Two-sided Dirac bounds for a muon bound to a Gaussian Zr nucleus

In the continuum in three dimensions (ħ = c = 1, unit mass), the radial Dirac equations are G′ + κG/r = (1 + E − V)F and F′ − κF/r = (1 − E + V)G, with V = −0.292 erf(0.54r)/r. This models a fixed nucleus with Z = 40, with rounded parameters and no other forces, and mc² is taken as 105.7 MeV. Bound the lowest level above −1 for κ = −3 (3d5/2) and κ = 2 (3d3/2). Errors are relative to the binding energy 1 − E.

Bounds are rounded outwards (lower ones down, upper ones up). Errors come from the printed numbers.

Eliminating F shows that Q = ∫[(G′ + κG/r)²/(1 + E − V) + (1 − E + V)G²] dr vanishes on an eigenfunction. Its denominator is positive for E > −1, as V ≤ 0. Completing the square with any guess y(r) for −F/G gives Q ≥ ∫(1 + y²)(L − E)G² dr, where L = V + (1 − y² + y′ − 2κy/r)/(1 + y²). So E ≥ inf L. Since Q falls as E rises, any G with Q < 0 at a trial energy under 1 puts a level below it (Talman's minimax). Averages are taken in G². From a simple start, and with coefficients from convex optimization, each step adds the term that does best and can be rounded and proved in interval arithmetic, with near ties going to the shorter formula. A few of the others, picked by rank, are compared with it, using unrounded and uncertified optima. The tables give L at a few radii, the lower bound's error, and the time to round and prove it. Errors are measured from the middle of a validated node count's interval.

Take κ = −3 (3d5/2). As V ≥ −0.292/r, E ≥ √(1 − (0.292/3)²) ≥ 0.995251838 (0.00072%).
1. With y = 0.0487825, y′ + 6y/r = 0.292695/r and L ≥ 0.995251834, tightest at r = ∞.
A node count gives 0.9952518719 < E < 0.9952518720.
step | L(10) | L(22) | L(34) | L(50) | L(70) | error | time
1 | 0.995251847 | 0.995251840 | 0.995251838 | 0.995251837 | 0.995251836 | 0.00080% | 10 ms
G = r³ e^(−0.098r) has ⟨V⟩ ≈ −0.00953863379 and ⟨0.098²/(1.99525192 − V)⟩ ≈ 0.00479054695, whose sum is below −0.00474808, so E ≤ 0.99525192 (0.0010%). G = r^2.99 e^(−0.0975r) has ⟨V⟩ ≈ −0.009521705655 and ⟨(0.01/r + 0.0975)²/(1.99525188 − V)⟩ ≈ 0.004773580014, whose sum is below −0.00474812, so E ≤ 0.99525188 (0.00017%). The Schrödinger equation gives about 0.9952631, rest mass included, which these bounds exclude even without the node count.

Take κ = 2 (3d3/2).
1. With y = −2.3/r + 0.044, y′ − 4y/r = 11.5/r² − 0.176/r and L ≥ 0.99503, tightest at r ≈ 28.
2. Adding r/(25 + r²) removes 98% of the error. That gain would be 99% as large with 1/(2 + r). With y = −2.3/r + 0.0487 − 0.1848r/(25 + r²), y′ − 4y/r = 11.5/r² − 0.1948/r + 0.924(15 + r²)/(25 + r²)² and L ≥ 0.9952257, tightest at r ≈ 40.
3. Adding r/(2 + r) removes 85% of the error. That gain would be 82% as large with r e^(−0.5r). With y = −2.25/r − 0.0478 − 0.0564r/(25 + r²) + 0.096669r/(2 + r), y′ − 4y/r = 11.25/r² + 0.1912/r + 0.282(15 + r²)/(25 + r²)² − 0.193338(3 + 2r)/(2 + r)² and L ≥ 0.99522864, tightest at r ≈ 38.
A node count gives 0.9952291421 < E < 0.9952291422.
step | L(10) | L(22) | L(34) | L(49) | L(70) | error | time
1 | 0.99806 | 0.99513 | 0.99506 | 0.99522 | 0.99541 | 4.2% | 80 ms
2 | 0.9952815 | 0.9952288 | 0.9952262 | 0.9952265 | 0.9952307 | 0.072% | 0.2 s
3 | 0.9952442 | 0.99522887 | 0.99522867 | 0.99522877 | 0.99522940 | 0.011% | 0.3 s
G = r³ e^(−0.098r) has ⟨V⟩ ≈ −0.0095386338 and ⟨(5/r − 0.098)²/(1.99522942 − V)⟩ ≈ 0.0047680522, whose sum is below −0.00477058, so E ≤ 0.99522942 (0.0058%). G = r^2.96 e^(−0.0972r) has ⟨V⟩ ≈ −0.009588610377 and ⟨(4.96/r − 0.0972)²/(1.99522915 − V)⟩ ≈ 0.004817756567, whose sum is below −0.00477085, so E ≤ 0.99522915 (0.00016%).

Without the node counts, the best bounds above put E(2) − E(−3) between −0.002457 and −0.002398 MeV, which fixes the sign of this spin–orbit splitting.